Example 1. Bounding the quartet–doublet gap: B₂⁻ at 3.05 Å, in def2-SVP

B₂⁻, with its nuclei 3.05 Å apart along z. We keep 7 electrons in 26 localized ROHF/def2-SVP orbitals of the quartet, and freeze 4 core electrons. Filled in Hartree–Fock: 1 = s(B1), 2 = s(B2). Half filled: 3 = σ(B1–B2), 4 = πx(B1–B2), 5 = πy(B1–B2). Empty: 6 = πx*(B1–B2), 7 = πy*(B1–B2), 8 = σ*(B1–B2). Outer (empty, and beyond the valence shells): 9–17 = s, px, py, pz, dxy, dyz, dz², dxz, dx²−y² on B1; 18–26 = s, px, py, pz, dxy, dyz, dz², dxz, dx²−y² on B2.

H is the Hamiltonian in these orbitals, defined by its integrals rounded to doubles, and E(quartet) and E(doublet) are its lowest energies at those spins, in this finite basis and not the continuum. Energies are in millihartree, measured from the Hartree–Fock energy, rounded to −48.95326 hartree. Hartree–Fock means the solution that our iterations reach, which need not be the lowest. Bounds are proved, rounding errors included, and other numbers are only computed. The bounds on each energy are rounded outwards, and their sums and differences come from the printed numbers. A solve can stop short of its optimum, usually by under 0.1 millihartree, so two solves of the same program can differ slightly. We want D = E(doublet) − E(quartet).

On the diagonal of the Fock matrix, the highest occupied orbitals are πx(B1–B2)↑ at −13, πy(B1–B2)↑ at −13 and σ(B1–B2)↑ at −54, and the lowest empty ones are πx*(B1–B2)↑ at 216, πy*(B1–B2)↑ at 216 and σ(B1–B2)↓ at 273. For E(doublet), the part of Hartree–Fock below is played by a low determinant that we get from it by removing 3↑ and 5↑ and adding 3↓ and 6↑.

A lower bound L comes from a semidefinite program that writes H − L as a sum of squares, plus terms that vanish at this electron number and spin. The P, Q and G conditions supply the squares O†O in which O is a sum of terms a_p a_q (P), of terms a†_p a†_q (Q), or of terms a†_p a_q and a constant (G). The T2′ condition supplies (C + u)†(C + u) + (C + v)(C + v)†, whose three-body parts cancel. Here C is a sum of cubic terms a†_p a_q a_r, and u and v are sums of single annihilators. We take the state with S_z = S, and use the terms of T2′ that change S_z by ½. The dual program minimizes the energy over one- and two-electron density matrices that give the vanishing terms a zero mean and no allowed square a negative one. No real state need have these relaxed density matrices. A square's mean is a quadratic form in its coefficients, so each condition says that this form's matrix has no negative eigenvalue. To write it, we normal-order the terms with respect to Hartree–Fock, and count distinct products of spin-orbital operators as orthonormal.

Upper bounds come from selected-CI trial states. For each energy we try two or more choices of orbitals and starting point, suggested by a rough solve with T2′ in full, and keep the most promising.

Errors don't cancel when we bound each energy separately: a lower bound on D needs lower bounds on the energies that it adds and upper bounds on those that it subtracts. We first compute a series of bounds on each energy, from cheap to costly. To see which of them matter for D, we then start from the cheapest and bring in the others one at a time. Each step goes where the slack is, as judged from the bounds already in use. We estimate each energy as its trial state's plus the second-order perturbation correction, and a bound's slack as its distance from that estimate. If a lower bound passes the estimate, we measure the slack from that bound instead. Where a second-order correction has too many terms to sum, we estimate it from a random sample of them. Until the sign of D is proved, we aim to prove the sign of its present estimate. A lower bound is raised by allowing T2′ on more index triples pqr, with any u and v. Occupied means filled or half filled in Hartree–Fock, and outer orbitals are the empty ones beyond the valence shells. We give the lowest eigenvalue of that T2′ matrix at the previous lower bound's relaxed density matrices, in thousandths. A negative eigenvalue is a violation, and any above −0.05 is shown as 0.

We start with the smallest trial states, and the lower bounds from P, Q and G alone:
energy | determinants | in | upper bound | correction | estimate | lower bound
E(quartet) | 2,000 | localized orbitals | −185.96 | −12.63 | −198.59 | −229.23
E(doublet) | 998 | atom-centred orbitals | −133.71 | −50.58 | −184.29 | −248.39
So D ≥ −248.39 + 185.96 = −62.43 and D ≤ −133.71 + 229.23 = 95.52, and we estimate D ≈ 14.30.

Step 1, aiming to prove D > 0. The slack that we can reduce is 12.63 above E(quartet) and 64.10 below E(doublet).
We take the next lower bound on E(doublet), which allows T2′ on the 1700 triples with at least two indices occupied, where the lowest eigenvalue is −67.9. Then E(doublet) ≥ −240.31, which gains 8.08.
So D ≥ −240.31 + 185.96 = −54.35.

Step 2, aiming to prove D > 0. The slack that we can reduce is 12.63 above E(quartet) and 56.02 below E(doublet).
We take the next lower bound on E(doublet), which allows T2′ on the 3968 triples with at most one outer index, where the lowest eigenvalue is −63.6. Then E(doublet) ≥ −213.00, which gains 27.31.
So D ≥ −213.00 + 185.96 = −27.04.

Step 3, aiming to prove D > 0. The slack that we can reduce is 12.63 above E(quartet) and 28.71 below E(doublet).
We take the next lower bound on E(doublet), which allows T2′ on all 17576 triples, where the lowest eigenvalue is −9.7. Then E(doublet) ≥ −203.07, which gains 9.93.
So D ≥ −203.07 + 185.96 = −17.11.

Step 4, aiming to prove D > 0. The slack that we can reduce is 12.63 above E(quartet).
We take the next trial state for E(quartet), of about 40,000 determinants. Then E(quartet) ≤ −198.92, which gains 12.96, and the correction of −1.35 makes the estimate −200.27.
So D ≥ −203.07 + 198.92 = −4.15.

Step 5, aiming to prove D > 0. The slack that we can reduce is 1.35 above E(quartet).
We take the next trial state for E(quartet), of about 400,000 determinants. Then E(quartet) ≤ −200.39, which gains 1.47, and the correction of −0.06 makes the estimate −200.45.
So D ≥ −203.07 + 200.39 = −2.68.

We have no more bounds that could help to prove D > 0. We narrow the interval from its other side.

Step 6. The slack that we can reduce is 28.78 below E(quartet) and 50.58 above E(doublet).
We take the next trial state for E(doublet), of about 20,000 determinants. Then E(doublet) ≤ −181.99, which gains 48.28, and the correction of −4.72 makes the estimate −186.71.
So D ≤ −181.99 + 229.23 = 47.24.

Step 7. The slack that we can reduce is 28.78 below E(quartet) and 4.72 above E(doublet).
We take the next lower bound on E(quartet), which allows T2′ on the 1700 triples with at least two indices occupied, where the lowest eigenvalue is −41.1. Then E(quartet) ≥ −225.43, which gains 3.80.
So D ≤ −181.99 + 225.43 = 43.44.

Step 8. The slack that we can reduce is 24.98 below E(quartet) and 4.72 above E(doublet).
We take the next lower bound on E(quartet), which allows T2′ on the 3968 triples with at most one outer index, where the lowest eigenvalue is −17.8. Then E(quartet) ≥ −211.93, which gains 13.50.
So D ≤ −181.99 + 211.93 = 29.94.

Step 9. The slack that we can reduce is 11.48 below E(quartet) and 4.72 above E(doublet).
We take the next lower bound on E(quartet), which allows T2′ on all 17576 triples, where the lowest eigenvalue is −7.0. Then E(quartet) ≥ −204.94, which gains 6.99.
So D ≤ −181.99 + 204.94 = 22.95.

Step 10. The slack that we can reduce is 4.72 above E(doublet).
We take the next trial state for E(doublet), of about 100,000 determinants. Then E(doublet) ≤ −185.73, which gains 3.74, and the correction of −0.96 makes the estimate −186.69.
So D ≤ −185.73 + 204.94 = 19.21.

Step 11. The slack that we can reduce is 0.96 above E(doublet).
We take the next trial state for E(doublet), of about 1 million determinants. Then E(doublet) ≤ −186.73, which gains 1.00, and the correction of −0.03 makes the estimate −186.76.
So D ≤ −186.73 + 204.94 = 18.21.

In the end −2.68 ≤ D ≤ 18.21, which is about −0.07 to 0.50 eV, and its sign stays unproved. The estimated slack that remains is 20.80 in the lower bounds and 0.09 in the upper bounds.

From the best trial state for E(quartet) to that for E(doublet), the occupations that change most are πx(B1–B2) by −0.08 and πy(B1–B2) by −0.08.

Example 2. Bounding the quartet–doublet gap: KP⁻ at 3.20 Å, in 6-31G

The definitions and methods carry over from above, with every symbol now referring to this example.

KP⁻, with its nuclei 3.20 Å apart along z. We keep 7 electrons in 16 localized ROHF/6-31G orbitals of the quartet, and freeze 28 core electrons. Filled in Hartree–Fock: 1 = σ(K–P), 2 = sp(P). Half filled: 3 = sp(K), 4 = px(P), 5 = py(P). Empty: 6 = px(K), 7 = py(K), 8 = sp′(K). Outer (empty, and beyond the valence shells): 9–12 = s, px, py, pz on K; 13–16 = s, px, py, pz on P.

Energies are in millihartree, measured from the Hartree–Fock energy, rounded to −939.82142 hartree. We want D = E(doublet) − E(quartet).

On the diagonal of the Fock matrix, the highest occupied orbitals are sp(K)↑ at −22, px(P)↑ at −158 and py(P)↑ at −158, and the lowest empty ones are sp(K)↓ at 137, px(K)↑ at 145 and py(K)↑ at 145. For E(doublet), the part of Hartree–Fock below is played by a low determinant that we get from it by removing 3↑ and adding 3↓.

We start with the smallest trial states, and the lower bounds from P, Q and G alone:
energy | determinants | in | upper bound | correction | estimate | lower bound
E(quartet) | 2,000 | natural orbitals | −33.95 | −0.58 | −34.53 | −43.12
E(doublet) | 2,000 | natural orbitals | −29.96 | −1.26 | −31.22 | −50.86
So D ≥ −50.86 + 33.95 = −16.91 and D ≤ −29.96 + 43.12 = 13.16, and we estimate D ≈ 3.31.

Step 1, aiming to prove D > 0. The slack that we can reduce is 0.58 above E(quartet) and 19.64 below E(doublet).
We take the next lower bound on E(doublet), which allows T2′ on the 950 triples with at least two indices occupied, where the lowest eigenvalue is −46.2. Then E(doublet) ≥ −40.59, which gains 10.27.
So D ≥ −40.59 + 33.95 = −6.64.

Step 2, aiming to prove D > 0. The slack that we can reduce is 0.58 above E(quartet) and 9.37 below E(doublet).
We take the next lower bound on E(doublet), which allows T2′ on the 2160 triples with q or r occupied, where the lowest eigenvalue is −16.1. Then E(doublet) ≥ −34.50, which gains 6.09.
So D ≥ −34.50 + 33.95 = −0.55.

Step 3, aiming to prove D > 0. The slack that we can reduce is 0.58 above E(quartet) and 3.28 below E(doublet).
We take the next lower bound on E(doublet), which allows T2′ on all 4096 triples, where the lowest eigenvalue is −2.6. Then E(doublet) ≥ −32.73, which gains 1.77.
So D ≥ −32.73 + 33.95 = 1.22.

That proves that the quartet lies below the doublet. We go on to narrow the interval.

Step 4. The slack that we can reduce is 8.59 below E(quartet), 0.58 above E(quartet) and 1.26 above E(doublet).
We take the next lower bound on E(quartet), which allows T2′ on the 950 triples with at least two indices occupied, where the lowest eigenvalue is −8.8. Then E(quartet) ≥ −38.12, which gains 5.00.
So D ≤ −29.96 + 38.12 = 8.16.

Step 5. The slack that we can reduce is 3.59 below E(quartet), 0.58 above E(quartet) and 1.26 above E(doublet).
We take the next lower bound on E(quartet), which allows T2′ on the 2160 triples with q or r occupied, where the lowest eigenvalue is −3.7. Then E(quartet) ≥ −35.60, which gains 2.52.
So D ≤ −29.96 + 35.60 = 5.64.

Step 6. The slack that we can reduce is 1.07 below E(quartet), 0.58 above E(quartet) and 1.26 above E(doublet).
We take the next trial state for E(doublet), of about 20,000 determinants. Then E(doublet) ≤ −31.19, which gains 1.23, and the correction of −0.04 makes the estimate −31.23.
So D ≤ −31.19 + 35.60 = 4.41.

Step 7. The slack that we can reduce is 1.07 below E(quartet) and 0.58 above E(quartet).
We take the next lower bound on E(quartet), which allows T2′ on all 4096 triples, where the lowest eigenvalue is −1.4. Then E(quartet) ≥ −34.88, which gains 0.72.
So D ≤ −31.19 + 34.88 = 3.69.

Step 8. The slack that we can reduce is 0.58 above E(quartet).
We take the next trial state for E(quartet), of about 40,000 determinants. Then E(quartet) ≤ −34.61, which gains 0.66, and the correction of 0.00 makes the estimate −34.61.
So D ≥ −32.73 + 34.61 = 1.88.

In the end 1.88 ≤ D ≤ 3.69, which is about 0.05 to 0.10 eV. The estimated slack that remains is 1.77 in the lower bounds and 0.04 in the upper bounds.

Example 3. Bounding the singlet–triplet gap: the molecule CaGe₂H₆ (SMILES [GeH3][Ca][GeH3]) with its Ca–Ge3 bond stretched to 4.75 Å, in the valence orbitals of 6-31G

The definitions and methods carry over from above, with every symbol now referring to this example.

The molecule CaGe₂H₆ (SMILES [GeH3][Ca][GeH3], with its heavy atoms numbered from the left), with its Ca–Ge3 bond stretched from 2.63 to 4.75 Å. Its nuclei are fixed at these points, in Å:
Ge1 0.015 −2.97 0
Ca 1.482 −0.782 0
Ge3 −0.748 3.411 0
H4 −1.028 −2.834 1.136
H5 0.037 −4.489 0
H6 −1.028 −2.834 −1.136
H7 −1.799 3.383 1.136
H8 −1.799 3.383 −1.136
H9 −0.571 4.92 0
We keep 16 electrons in 18 localized RHF/6-31G valence orbitals, freeze 74 core electrons and leave out everything beyond the span of the intrinsic atomic orbitals (built on a minimal ANO-RCC basis, with the valence p shell on Ca). Filled in Hartree–Fock: 1 = σ(Ge1–Ca), 2 = σ(Ge1–H4), 3 = σ(Ge1–H5), 4 = σ(Ge1–H6), 5 = σ(Ca–Ge3), 6 = σ(Ge3–H7), 7 = σ(Ge3–H8), 8 = σ(Ge3–H9). Empty: 9 = σ*(Ge1–Ca–Ge3), 10 = σ*(Ge1–H4), 11 = σ*(Ge1–H5), 12 = σ*(Ge1–H6), 13 = pz(Ca), 14 = p(Ca), 15 = p′(Ca), 16 = σ*(Ge3–H7), 17 = σ*(Ge3–H8), 18 = σ*(Ge3–H9).

H is the Hamiltonian in these orbitals, defined by its integrals rounded to doubles, and E(singlet) and E(triplet) are its lowest energies at those spins, in this finite basis and not the continuum. Energies are in millihartree, measured from the Hartree–Fock energy, rounded to −4830.09135 hartree. We want D = E(triplet) − E(singlet).

On the diagonal of the Fock matrix, the highest occupied orbitals are σ(Ca–Ge3) at −314, σ(Ge3–H7) at −439 and σ(Ge3–H8) at −439, and the lowest empty ones are pz(Ca) at 15, p(Ca) at 17 and σ*(Ge1–Ca–Ge3) at 28. For E(triplet), the part of Hartree–Fock below is played by a low determinant that we get from it by removing 5↓ and adding 9↑.

For a singlet we use the doublet part of T2′, in which C has spin ½, and otherwise its terms that change S_z by ½, in the state with S_z = S.

Occupied means filled or half filled in Hartree–Fock.

We start with the smallest trial states, and the lower bounds from P, Q and G alone:
energy | determinants | in | upper bound | correction | estimate | lower bound
E(singlet) | 997 | natural orbitals | −108.68 | −15.39 | −124.07 | −171.05
E(triplet) | 3,000 | natural orbitals | −101.62 | −4.91 | −106.53 | −139.92
So D ≥ −139.92 + 108.68 = −31.24 and D ≤ −101.62 + 171.05 = 69.43, and we estimate D ≈ 17.54.

Step 1, aiming to prove D > 0. The slack that we can reduce is 15.39 above E(singlet) and 33.39 below E(triplet).
We take the next lower bound on E(triplet), which allows T2′ on the 2916 triples with at least two indices occupied, where the lowest eigenvalue is −27.4. Then E(triplet) ≥ −114.29, which gains 25.63.
So D ≥ −114.29 + 108.68 = −5.61.

Step 2, aiming to prove D > 0. The slack that we can reduce is 15.39 above E(singlet) and 7.76 below E(triplet).
We take the next trial state for E(singlet), of about 20,000 determinants. Then E(singlet) ≤ −125.71, which gains 17.03, and the correction of −2.40 makes the estimate −128.11.
So D ≥ −114.29 + 125.71 = 11.42.

That proves that the singlet lies below the triplet. We go on to narrow the interval.

Step 3. The slack that we can reduce is 42.94 below E(singlet), 2.40 above E(singlet), 7.76 below E(triplet) and 4.91 above E(triplet).
We take the next lower bound on E(singlet), which allows T2′ on the 2432 triples with at least two indices occupied, where the lowest eigenvalue is −26.5. Then E(singlet) ≥ −143.71, which gains 27.34.
So D ≤ −101.62 + 143.71 = 42.09.

Step 4. The slack that we can reduce is 15.60 below E(singlet), 2.40 above E(singlet), 7.76 below E(triplet) and 4.91 above E(triplet).
We take the next lower bound on E(singlet), which allows T2′ on all 5832 triples, where the lowest eigenvalue is −17.8. Then E(singlet) ≥ −129.68, which gains 14.03.
So D ≤ −101.62 + 129.68 = 28.06.

Step 5. The slack that we can reduce is 2.40 above E(singlet), 7.76 below E(triplet) and 4.91 above E(triplet).
We take the next lower bound on E(triplet), which allows T2′ on all 5832 triples, where the lowest eigenvalue is −7.3. Then E(triplet) ≥ −108.07, which gains 6.22.
So D ≥ −108.07 + 125.71 = 17.64.

Step 6. The slack that we can reduce is 2.40 above E(singlet) and 4.91 above E(triplet).
We take the next trial state for E(triplet), of about 30,000 determinants. Then E(triplet) ≤ −105.67, which gains 4.05, and the correction of −1.65 makes the estimate −107.32.
So D ≤ −105.67 + 129.68 = 24.01.

Step 7. The slack that we can reduce is 2.40 above E(singlet) and 1.65 above E(triplet).
We take the next trial state for E(singlet), of about 400,000 determinants. Then E(singlet) ≤ −128.23, which gains 2.52, and the correction of −0.33 makes the estimate −128.56.
So D ≥ −108.07 + 128.23 = 20.16.

Step 8. The slack that we can reduce is 0.33 above E(singlet) and 1.65 above E(triplet).
We take the next trial state for E(triplet), of about 300,000 determinants. Then E(triplet) ≤ −107.30, which gains 1.63, and the correction of −0.25 makes the estimate −107.55.
So D ≤ −107.30 + 129.68 = 22.38.

Step 9. The slack that we can reduce is 0.33 above E(singlet) and 0.25 above E(triplet).
We take the next trial state for E(singlet), of about 2 million determinants. Then E(singlet) ≤ −128.49, which gains 0.26, and the correction of −0.08 makes the estimate −128.57.
So D ≥ −108.07 + 128.49 = 20.42.

Step 10. The slack that we can reduce is 0.25 above E(triplet).
We take the next trial state for E(triplet), of about 2.6 million determinants. Then E(triplet) ≤ −107.57, which gains 0.27, and the correction of −0.04 makes the estimate −107.61.
So D ≤ −107.57 + 129.68 = 22.11.

In the end 20.42 ≤ D ≤ 22.11, which is about 0.56 to 0.60 eV. The estimated slack that remains is 1.57 in the lower bounds and 0.12 in the upper bounds.

From the best trial state for E(singlet) to that for E(triplet), the occupations that change most are σ(Ca–Ge3) by −0.62, σ*(Ge1–Ca–Ge3) by +0.48, p′(Ca) by +0.16 and p(Ca) by +0.09.

Example 4. Bounding the doublet–quartet gap: CO⁻ at 1.85 Å, in 6-31G

The definitions and methods carry over from above, with every symbol now referring to this example.

CO⁻, with its nuclei 1.85 Å apart along z. We keep 11 electrons in 16 localized ROHF/6-31G orbitals of the doublet, and freeze 4 core electrons. Filled in Hartree–Fock: 1 = s(C), 2 = σ(C–O), 3 = s(O), 4 = px(O), 5 = py(O). Half filled: 6 = px(C). Empty: 7 = py(C), 8 = σ*(C–O). Outer (empty, and beyond the valence shells): 9–12 = s, px, py, pz on C; 13–16 = s, px, py, pz on O.

H is the Hamiltonian in these orbitals, defined by its integrals rounded to doubles, and E(doublet) and E(quartet) are its lowest energies at those spins, in this finite basis and not the continuum. Energies are in millihartree, measured from the Hartree–Fock energy, rounded to −112.41517 hartree. We want D = E(quartet) − E(doublet).

On the diagonal of the Fock matrix, the highest occupied orbitals are py(O)↓ at −115, py(O)↑ at −118 and px(O)↓ at −122, and the lowest empty ones are py(C)↑ at 363, py(C)↓ at 391 and px(C)↓ at 431. For E(quartet), the part of Hartree–Fock below is played by a low determinant that we get from it by removing 2↓ and adding 7↑.

We take the state with S_z = S, and use the terms of T2′ that change S_z by ½.

Occupied means filled or half filled in Hartree–Fock, and outer orbitals are the empty ones beyond the valence shells.

We start with the smallest trial states, and the lower bounds from P, Q and G alone:
energy | determinants | in | upper bound | correction | estimate | lower bound
E(doublet) | 1,000 | natural orbitals | −221.04 | −44.21 | −265.25 | −324.49
E(quartet) | 3,000 | natural orbitals | −204.82 | −8.59 | −213.41 | −257.89
So D ≥ −257.89 + 221.04 = −36.85 and D ≤ −204.82 + 324.49 = 119.67, and we estimate D ≈ 51.84.

Step 1, aiming to prove D > 0. The slack that we can reduce is 44.21 above E(doublet) and 44.48 below E(quartet).
We take the next lower bound on E(quartet), which allows T2′ on the 784 triples with q and r occupied, where the lowest eigenvalue is −17.4. Then E(quartet) ≥ −244.14, which gains 13.75.
So D ≥ −244.14 + 221.04 = −23.10.

Step 2, aiming to prove D > 0. The slack that we can reduce is 44.21 above E(doublet) and 30.73 below E(quartet).
We take the next trial state for E(doublet), of about 10,000 determinants. Then E(doublet) ≤ −256.36, which gains 35.32, and the correction of −7.53 makes the estimate −263.89.
So D ≥ −244.14 + 256.36 = 12.22.

That proves that the doublet lies below the quartet. We go on to narrow the interval.

Step 3. The slack that we can reduce is 60.60 below E(doublet), 7.53 above E(doublet), 30.73 below E(quartet) and 8.59 above E(quartet).
We take the next lower bound on E(doublet), which allows T2′ on the 576 triples with q and r occupied, where the lowest eigenvalue is −19.3. Then E(doublet) ≥ −315.49, which gains 9.00.
So D ≤ −204.82 + 315.49 = 110.67.

Step 4. The slack that we can reduce is 51.60 below E(doublet), 7.53 above E(doublet), 30.73 below E(quartet) and 8.59 above E(quartet).
We take the next lower bound on E(doublet), which allows T2′ on the 2496 triples with q or r occupied, where the lowest eigenvalue is −27.3. Then E(doublet) ≥ −281.68, which gains 33.81.
So D ≤ −204.82 + 281.68 = 76.86.

Step 5. The slack that we can reduce is 17.79 below E(doublet), 7.53 above E(doublet), 30.73 below E(quartet) and 8.59 above E(quartet).
We take the next lower bound on E(quartet), which allows T2′ on the 2800 triples with q or r occupied, where the lowest eigenvalue is −22.7. Then E(quartet) ≥ −219.70, which gains 24.44.
So D ≥ −219.70 + 256.36 = 36.66.

Step 6. The slack that we can reduce is 17.79 below E(doublet), 7.53 above E(doublet), 6.29 below E(quartet) and 8.59 above E(quartet).
We take the next lower bound on E(doublet), which allows T2′ on all 4096 triples, where the lowest eigenvalue is −9.9. Then E(doublet) ≥ −271.10, which gains 10.58.
So D ≤ −204.82 + 271.10 = 66.28.

Step 7. The slack that we can reduce is 7.53 above E(doublet), 6.29 below E(quartet) and 8.59 above E(quartet).
We take the next trial state for E(quartet), of about 30,000 determinants. Then E(quartet) ≤ −211.40, which gains 6.58, and the correction of −1.62 makes the estimate −213.02.
So D ≤ −211.40 + 271.10 = 59.70.

Step 8. The slack that we can reduce is 7.53 above E(doublet), 6.68 below E(quartet) and 1.62 above E(quartet).
We take the next trial state for E(doublet), of about 50,000 determinants. Then E(doublet) ≤ −261.78, which gains 5.42, and the correction of −2.04 makes the estimate −263.82.
So D ≥ −219.70 + 261.78 = 42.08.

Step 9. The slack that we can reduce is 2.04 above E(doublet), 6.68 below E(quartet) and 1.62 above E(quartet).
We take the next lower bound on E(quartet), which allows T2′ on all 4096 triples, where the lowest eigenvalue is −3.5. Then E(quartet) ≥ −216.05, which gains 3.65.
So D ≥ −216.05 + 261.78 = 45.73.

Step 10. The slack that we can reduce is 2.04 above E(doublet) and 1.62 above E(quartet).
We take the next trial state for E(doublet), of about 250,000 determinants. Then E(doublet) ≤ −263.48, which gains 1.70, and the correction of −0.30 makes the estimate −263.78.
So D ≥ −216.05 + 263.48 = 47.43.

Step 11. The slack that we can reduce is 0.30 above E(doublet) and 1.62 above E(quartet).
We take the next trial state for E(quartet), of about 300,000 determinants. Then E(quartet) ≤ −212.89, which gains 1.49, and the correction of −0.07 makes the estimate −212.96.
So D ≤ −212.89 + 271.10 = 58.21.

Step 12. The slack that we can reduce is 0.30 above E(doublet).
We take the next trial state for E(doublet), of about 1.2 million determinants. Then E(doublet) ≤ −263.75, which gains 0.27, and the correction of −0.02 makes the estimate −263.77.
So D ≥ −216.05 + 263.75 = 47.70.

In the end 47.70 ≤ D ≤ 58.21, which is about 1.30 to 1.58 eV. The estimated slack that remains is 10.42 in the lower bounds and 0.09 in the upper bounds.

From the best trial state for E(doublet) to that for E(quartet), the occupations that change most are px(O) by −0.94, py(C) by +0.65 and py(O) by +0.31.